Using the spin of an open shell in a 2-RDM bound: 5 electrons in 5 orbitals of MgN at 3.00 Å

MgN, with its nuclei 3.00 Å apart along z. We keep 5 electrons in 5 localized ROHF/cc-pVDZ orbitals of the doublet, and freeze the other 14. Filled in the mean field: 1 = s(Mg), 2 = px(N). Half filled: 3 = py(N). Empty: 4 = pz(N), 5 = py(Mg).

H = Σ h_pq E_pq + ½ Σ (pq|rs)(E_pq E_rs − δ_qr E_ps), where E_pq = a_p†a_q + b_p†b_q, and a and b annihilate up and down electrons. Our bounds are for this finite model, defined by these rounded integrals, with h_pq = h_qp, (pq|rs) = (qp|rs) = (rs|pq) and all others zero. All energies are in millihartree.
h11 = −1122, h22 = −2077, h33 = −2101, h44 = −2073, h55 = −855, h14 = 261, h35 = 50
(11|11) = 277, (11|22) = 193, (11|33) = 194, (11|44) = 207, (11|55) = 252, (22|22) = 672, (22|33) = 616, (22|44) = 612, (22|55) = 157, (33|33) = 698, (33|44) = 624, (33|55) = 159, (44|44) = 690, (44|55) = 166, (55|55) = 255
(12|12) = 2, (13|13) = 2, (14|14) = 30, (15|15) = 52, (23|23) = 34, (24|24) = 34, (34|34) = 35, (35|35) = 2, (45|45) = 4
(11|14) = 17, (11|35) = 2, (22|14) = −96, (22|35) = −27, (33|14) = −98, (33|35) = −32, (44|14) = −109, (44|35) = −27, (55|14) = 22, (55|35) = 3
(12|24) = −8, (13|15) = 3, (13|34) = −8, (13|45) = 1, (14|35) = 6, (15|34) = −1, (15|45) = 14, (23|25) = −2, (34|45) = −2

How cheaply can we narrow the window on the energy E of the lowest doublet, and how much comes from its spin alone? The variational 2-RDM (two-electron reduced density matrix) lower bound, or bootstrap, is a semidefinite program. Its unknowns are the one- and two-body moments (expectation values), and it minimizes ⟨H⟩ under conditions that the true state meets. The moments that it finds, the minimizer, need not be those of any state. They can be taken real, and averaged over spin rotations and the changes of orbitals' signs that leave H unchanged. For an open shell, averaging over rotations makes the program smaller but the bound weaker. We start with the sum rules ⟨N⟩ = 5, ⟨E_pq N⟩ = 5⟨E_pq⟩ and ⟨S²⟩ = ¾, and with ⟨O†O⟩ ≥ 0 for every O that removes two electrons (the P condition), adds two (Q) or moves one (G). Our plan from the start is to take the state with Sz = S in place of the average over rotations. In the first step we compare that with some cheap conditions, and then we set a target for the gap. At each later step we try further conditions, going on to larger ones, up to a limit, if none gains much. We shortlist them by their results, and from that list keep the cheapest that meets the target, or else the cheapest that gains at least two thirds as much as the best.

For orbital 1, say, α1 = a1†a1, β1 = b1†b1, α1′ = 1 − α1, n1 = E11, q1 = n1 − 1, S1 is its spin, and s1 projects on single occupation. A configuration lists the number of electrons in each orbital. The upper bound comes from a trial state, here the lowest doublet eigenvector, at −5260.14. Its main configurations, with their weights rounded down, are 11111 76.7%, 21101 11.7%, 21200 6.6%, 11210 2.6%, 01121 1.2%, 21020 0.72%. Numbers are computed in floating point unless they are called proved. Proved bounds are rounded outwards. Unproved energies and gains can be off by 1 in their last digit, as we round them so that they add up. Working uses the printed numbers, an expectation value given without working uses the unrounded moments, and a 0 may be a small number rounded.

Step 1. P, Q and G give −5294.24, which leaves a gap of 34.10. We show a few of the moments, rounded, in units of 10⁻³. We mostly pick ones that differ a lot from the trial state's, or that a test below depends on.
moment | meaning | trial state | minimizer
q5 | excess electrons in py(Mg) | −99 | −456
s1 | s(Mg) singly occupied | 794 | 440
s5 | py(Mg) singly occupied | 897 | 502
S1·S5 | spin correlation of s(Mg) and py(Mg) | 192 | 116
S2·S5 | spin correlation of px(N) and py(Mg) | −368 | −322
E41² | a pair from s(Mg) to pz(N) | −94 | −134
E51² | a pair from s(Mg) to py(Mg) | −20 | −170
Against the trial state, the minimizer changes the terms of H that move no electrons by −44.0. Among the others, it saves most on moving a pair from s(Mg) to py(Mg) (−7.8).

In this step we search separately for inequalities that involve the total spin, and reserve up to two numbered tests for them, even if other kinds of test promise more. To find the other numbered tests, we scan thousands of simple inequalities and equations at the minimizer, and pick a few that it breaks, favouring short ones with a large estimated gain. For contrast, we sometimes add one that it meets.

(1) Let T = S1 + S5, the spin of s(Mg) and py(Mg), and R = S − T. They must couple to spin ½, so T·S = ½(S² + T² − R²) is 0 if T² = 0, and otherwise has these ranges: T² = ¾, −¼ to ¾; T² = 2, −½ to 1. So 1 + 2 T² + 10 T·S ≥ 0.
⟨T²⟩ = ⟨¾ s1 + ¾ s5 + 2 S1·S5⟩ = ¾(440) + ¾(502) + 2(116) = 938.5
⟨T·R⟩ = ⟨S1·S2 + S1·S3 + S1·S4 + S2·S5 + S3·S5 + S4·S5⟩ = −275 + (−247) + (−303) + (−322) + (−342) + (−236) = −1725
With T·S = T² + T·R, ⟨1 + 2 T² + 10 T·S⟩ = ⟨1 + 12 T² + 10 T·R⟩ = 1000 + 12(938.5) + 10(−1725) = −4988, which is impossible. The trial state gives 84.

(2) While s(Mg) holds one electron, the other orbitals have spin 0 or 1, to make ½ in all. Then S1·S = ½(S² + S1² − (S − S1)²) is ¾ or −¼. So S1·S ≥ −¼ s1.
⟨S1·S⟩ = ⟨¾ s1 + S1·S2 + S1·S3 + S1·S4 + S1·S5⟩ = ¾(440) + (−275) + (−247) + (−303) + 116 = −379
⟨¼ s1 + S1·S⟩ = ¼(440) + (−379) = −269, which is impossible. The trial state gives 0.3.

(3) The spin of py(Mg) can't pair fully with px(N), py(N) and pz(N) at once. They have spin j ≤ 3/2, and its product with a spin ½ is at least −(j + 1)/2. So S5·(S2 + S3 + S4) ≥ −(5/4) s5.
⟨(5/4) s5 + S2·S5 + S3·S5 + S4·S5⟩ = (5/4)(502) + (−322) + (−342) + (−236) = −272.5, which is impossible. The trial state gives 33.

Erdahl's T2 condition is ⟨O†O + OO†⟩ ≥ 0 for any sum O of products of a creator followed by two annihilators. The three-body terms cancel. T2′ extends T2 by letting each of its two squares add its own single annihilators, on any of the same orbitals, to O. Braces limit O to some orbitals. Three sets in braces give the orbitals for each of O's three factors. Doublet or quartet limits O to that spin.
A condition's cost is its number of Lagrange multipliers: one for an equation or inequality, and r(r + 1)/2 for each spin block with r rows, which makes 1000 for P, Q and G. Its least eigenvalue is that of its matrix at the current minimizer, in the moments' units, with a row for each distinct product of operators. Its gain is the rise in the bound when we add it and solve again.
Instead of averaging over rotations, we can take the member |ψ⟩ of the multiplet with Sz = S. Its up and down moments are then separate unknowns, the sum rules say that N↑ − 3, N↓ − 2 and S₊ = Σ a_p†b_p annihilate it, and each block has one change in Sz instead of one spin.
To search for good orbitals for a type of condition, we estimate the gains of many choices, solve with up to three of the most promising, and list the best. Other candidates may just take the orbitals of a numbered test. In all we solve with 16 conditions, and list 10.
condition | cost | least eigenvalue | gain
(2) alone | 1 | – | 8.22
(3) alone | 1 | – | 7.08
(1) alone | 1 | – | 21.13
(1) for every choice of orbitals | 10 | – | 21.13
(3) for every choice of orbitals | 20 | – | 20.62
T2′ on {1,2,3,4}†{1}{5} | 181 | −35 | 5.41
quartet T2 on {1,3,4,5} | 300 | −57 | 5.78
T2 on {1,4,5} | 423 | −48 | 2.47
quartet T2 on {1,2,3}†{1,3,4,5}{2,3,4,5} | 465 | −76 | 7.24
P, Q and G for Sz = S | 2795 | – | 21.30
Taking Sz = S gains most in this table, but we put a low cap on the others' cost. Adding all of T1 instead, as defined below, would gain 14.77 at a cost of 875. As planned, we take Sz = S from now on, and the gap falls to 12.80. We set a target of 1.

Step 2.
moment | meaning | trial state | minimizer
s5 | py(Mg) singly occupied | 897 | 743
q1q4 | excess electrons in s(Mg) times excess electrons in pz(N) | −190 | −272
α1 − β1 | spin density of s(Mg) | −264 | −317
α5 − β5 | spin density of py(Mg) | −298 | −350
E51² | a pair from s(Mg) to py(Mg) | −20 | −76

(4) X = q1 + q4, the electrons in s(Mg) and pz(N) less 2, takes integer values, so X² ≥ X.
⟨X⟩ = ⟨q1 + q4⟩ = 279 + (−168) = 111
⟨X²⟩ = ⟨4 − 3 α1 − 3 β1 − 3 α4 − 3 β4 + 2 α1β1 + 2 α1α4 + 2 β1α4 + 2 α1β4 + 2 β1β4 + 2 α4β4⟩ = 4000 − 3(481) − 3(798) − 3(649) − 3(183) + 2(310) + 2(131) + 2(545) + 2(116) + 2(47) + 2(34) = 33
⟨½X(X − 1)⟩ = ½(33) − ½(111) = −39, which is impossible. The trial state gives 10. Mixing in 39/49 ≈ 80% of the trial state would repair it, so alone it can close at most that much of the gap.

Spin-resolved P, Q and G count only the part of O|ψ⟩ whose spin equals its Sz = M ≥ 0. With O′ = [S₊, O] and O″ = [S₊, O′], its squared norm is ⟨O†O⟩ − ⟨O′†O′⟩/(2M + 2) + ⟨O″†O″⟩/(2(2M + 2)(2M + 3)).
(5) O = 2 α5 − β5 leads to M = ½, and has O′ = −3 a5†b5 and O″ = 0.
⟨O†O⟩ = ⟨4 α5 + β5 − 4 α5β5⟩ = 4(205) + 555 − 4(8) = 1343
⟨O′†O′⟩ = ⟨9 β5 − 9 α5β5⟩ = 9(555) − 9(8) = 4923
So the part with that spin has a squared norm proportional to 3⟨O†O⟩ − ⟨O′†O′⟩ = 3(1343) − 4923 = −894, which is impossible. The trial state gives 11.2.

(6) In a doublet, the spins of s(Mg) and py(Mg) are correlated equally along every axis, since S1·S5 − 3 S1z S5z has spin 2, which can't couple ½ to ½.
⟨S1·S5 − 3 S1z S5z⟩ = ⟨−½ α1α5 + ½ β1α5 + ½ α1β5 − a1†b5†b1a5 − ½ β1β5⟩ = −½(112) + ½(97) + ½(145) − (−80) − ½(461) = −85.5, which is impossible.

(7) W = 8 S1·S4 + 5 S1·S3 vanishes unless s(Mg) has an unpaired electron. If only orbital 4 has one too, W ≥ −6, and if only 3 has, W ≥ −15/4. If both have, W is 13/4 in the quartet and −27/4 or ¼ in the doublets. So W ≥ −(27/4) s1.
⟨(27/4) s1 + 8 S1·S4 + 5 S1·S3⟩ = (27/4)(658) + 8(−327) + 5(−282) = 415.5, so it holds. The trial state gives 1083.

T1 is like T2, but for products of three annihilators. The quadrupole sum rules say that all two-body operators of spin 2 have zero expectation in a doublet.
We solve with 17 conditions, and list 12.
condition | cost | least eigenvalue | gain
(4) alone | 1 | – | 0.28
(7) alone | 1 | – | 0.00
(5) alone | 1 | – | 3.30
quadrupole sum rules | 55 | – | 3.54
T1 on {1,4,5} | 92 | −35 | 1.98
T2 on {1,2} | 116 | −12 | 0.02
T2′ on {3,5}†{1,4}{1,4} | 348 | −41 | 0.46
spin-resolved Q | 380 | −120 | 6.69
spin-resolved P | 380 | −121 | 7.19
T1 on {1,3}{1,3,4}{3,4,5} | 440 | −48 | 3.51
T2 on {3,5}†{1,4}{2,4} | 462 | −40 | 0.85
spin-resolved G | 1600 | −121 | 9.34
We keep spin-resolved P, and the gap falls to 5.61.

Step 3. The unit is now 10⁻⁴.
moment | meaning | trial state | minimizer
q5 | excess electrons in py(Mg) | −994 | −2368
s5 | py(Mg) singly occupied | 8975 | 7491
α2 − β2 | spin density of px(N) | 6296 | 7039
α3 − β3 | spin density of py(N) | 4941 | 4138
E51² | a pair from s(Mg) to py(Mg) | −197 | −702

(8) O = 5 b1†b2 − 2 a1†a2 leads to M = ½, and has O′ = 7 a1†b2 and O″ = 0.
⟨O†O⟩ = ⟨4 α2 + 25 β2 − 4 α1α2 − 20 a1†b2†b1a2 − 25 β1β2⟩ = 4(8625) + 25(1586) − 4(4261) − 20(1803) − 25(755) = 2171
⟨O′†O′⟩ = ⟨49 β2 − 49 α1β2⟩ = 49(1586) − 49(1103) = 23667
So the part with that spin has a squared norm proportional to 3⟨O†O⟩ − ⟨O′†O′⟩ = 3(2171) − 23667 = −17154, which is impossible. The trial state gives 4960. So alone it can close at most 17154/22114 ≈ 78% of the gap.

The Brillouin conditions are ⟨[H, E_pq]⟩ = 0, which holds in any eigenstate.
We solve with 15 conditions, and list 10.
condition | cost | least eigenvalue | gain
(8) alone | 1 | – | 0.32
Brillouin conditions | 10 | – | 0.00
quadrupole sum rules | 55 | – | 0.47
T1 on {1,4,5} | 92 | −253 | 1.37
T2′ on {5}†{4}{1,4} | 112 | −244 | 0.15
T2 on {2,3} | 116 | −91 | 0.01
T1 on {5}{1,3}{1,3,4} | 144 | −317 | 1.42
spin-resolved Q | 380 | −275 | 0.70
T2 on {1,4}†{2,3}{3,5} | 462 | −328 | 0.63
spin-resolved G | 1600 | −468 | 2.44
The last addition has cut the gain of spin-resolved Q from 6.69 to 0.70. We keep spin-resolved G, and the gap falls to 3.17.

Step 4.
moment | meaning | trial state | minimizer
s3 | py(N) singly occupied | 8975 | 7758
q1q4 | excess electrons in s(Mg) times excess electrons in pz(N) | −1899 | −2885
q3q5 | excess electrons in py(N) times excess electrons in py(Mg) | −862 | −2084
α3 − β3 | spin density of py(N) | 4941 | 4141
α4 − β4 | spin density of pz(N) | 4389 | 3735
Against the trial state, the minimizer changes the terms of H that move no electrons by +2.4. Among the others, it saves most on moving two electrons from s(Mg) and py(N) to pz(N) and py(Mg) (−2.4), then a pair from py(N) to pz(N) (−2.4), then a pair from s(Mg) to py(Mg) (−1.5).

(9) This tests the spins and occupations of s(Mg), px(N) and pz(N) with the T2 operators u = a2†a1a4, v = b2†a1b4, w = b2†a1b1 and x = b2†b1a4, writing (u,v) for ⟨u†v + vu†⟩.
(u,u) = ⟨α1α2′α4 + α1′α2α4′⟩ = ⟨α2 − α1α2 + α1α4 − α2α4⟩ = 551
(v,v) = ⟨α1β2′β4 + α1′β2β4′⟩ = ⟨β2 − α1β2 + α1β4 − β2β4⟩ = 1875
(w,w) = ⟨α1β1β2′ + α1′β1′β2⟩ = ⟨β2 + α1β1 − α1β2 − β1β2⟩ = 2741
(x,x) = ⟨β1β2′α4 + β1′β2α4′⟩ = ⟨β2 − β1β2 + β1α4 − β2α4⟩ = 4361
(u,v) = ⟨a2†b4†b2a4⟩ = −1194
(u,w) = ⟨a4†b2†b1a2⟩ = 1224
(u,x) = ⟨a1†b2†b1a2⟩ = 1777
(v,w) = ⟨b4†b1α1 − b4†b1β2⟩ = −1287
(v,x) = ⟨−a1†b4†b1a4⟩ = −2248
(w,x) = ⟨−a4†a1β1 + a4†a1β2⟩ = 2576
For O = 6u + 2v − w − x, (O,O) = 36(551) + 4(1875) + 2741 + 4361 + 24(−1194) − 12(1224) − 12(1777) − 4(−1287) − 4(−2248) + 2(2576) = −10938, which is impossible. The trial state gives 6372.

(10) X = α1 + α4 − β3 − β5 takes integer values, so X(X − 1) ≥ 0.
⟨½X(X − 1)⟩ = ⟨β3 + β5 − α1β3 + α1α4 − α1β5 − β3α4 + β3β5 − α4β5⟩ = 3602 + 5207 − 3050 + 1089 − 1771 − 1235 + 53 − 4247 = −352, which is impossible. The trial state gives 100. So alone it can close at most 352/452 ≈ 78% of the gap.

We can ask that a few orbitals have a positive reduced density matrix, with only the electron numbers and spins that the other orbitals can complete. Its higher moments are new unknowns, shared with any other condition on those orbitals.
We solve with 22 conditions, and list 12. From a long list like this one we also drop some at random, but never the best of all.
condition | cost | least eigenvalue | gain
(10) alone | 1 | – | 0.17
(10) for every choice of orbitals | 30 | – | 0.21
quadrupole sum rules | 55 | – | 0.24
T1 on {1,4,5} | 92 | −112 | 0.74
T2′ on {2}†{1,4}{1,4} | 134 | −281 | 0.17
density matrix of {1,2,4} | 205 | – | 0.48
spin-resolved Q | 380 | −38 | 0.04
T2 on {3,5}†{1,4}{2,4} | 462 | −329 | 0.46
T1 on {1,2,4,5} | 620 | −310 | 1.03
density matrices of {1,2,4}, {1,3,4}, {1,4,5} and {3,4,5} | 820 | – | 2.51
T2′ on {1,4}†{3,5}{2,3,5} | 1098 | −287 | 0.42
T1 on {1,3,4}{1,3,4}{2,3,4,5} | 1178 | −380 | 1.93
We keep the density matrices of {1,2,4}, {1,3,4}, {1,4,5} and {3,4,5}, and the gap falls to 0.66.

That meets the target. All three spin-resolved conditions and the quadrupole sum rules, in place of our additions, would leave 2.84. Leaving out each addition in turn would lose 0.00, 0.67 and 2.51. So spin-resolved P, the costliest that the target can spare, could now be dropped, which would save 380 and leave a gap of 0.66. For comparison, P, Q and G for Sz = S would leave 7.23 with all of T1 at a cost of 2660, or 0.44 with all of T2′ at a cost of 36960.

For the conditions that we kept, the Lagrange multipliers write H as a constant plus terms with nonnegative expectation values (a sum-of-squares certificate, too long to print). Rounding them and the trial state, checking in exact arithmetic and rounding the result outwards proves −5260.81 ≤ E ≤ −5260.14.
Evaluating the certificate in the trial state shows where the remaining gap is, rounded so as to add up: 0.10 in Q, 0.12 in G, 0.03 in spin-resolved P, 0.32 in spin-resolved G and 0.09 in the density matrices of {1,2,4}, {1,3,4}, {1,4,5} and {3,4,5}. The other condition has under 0.01.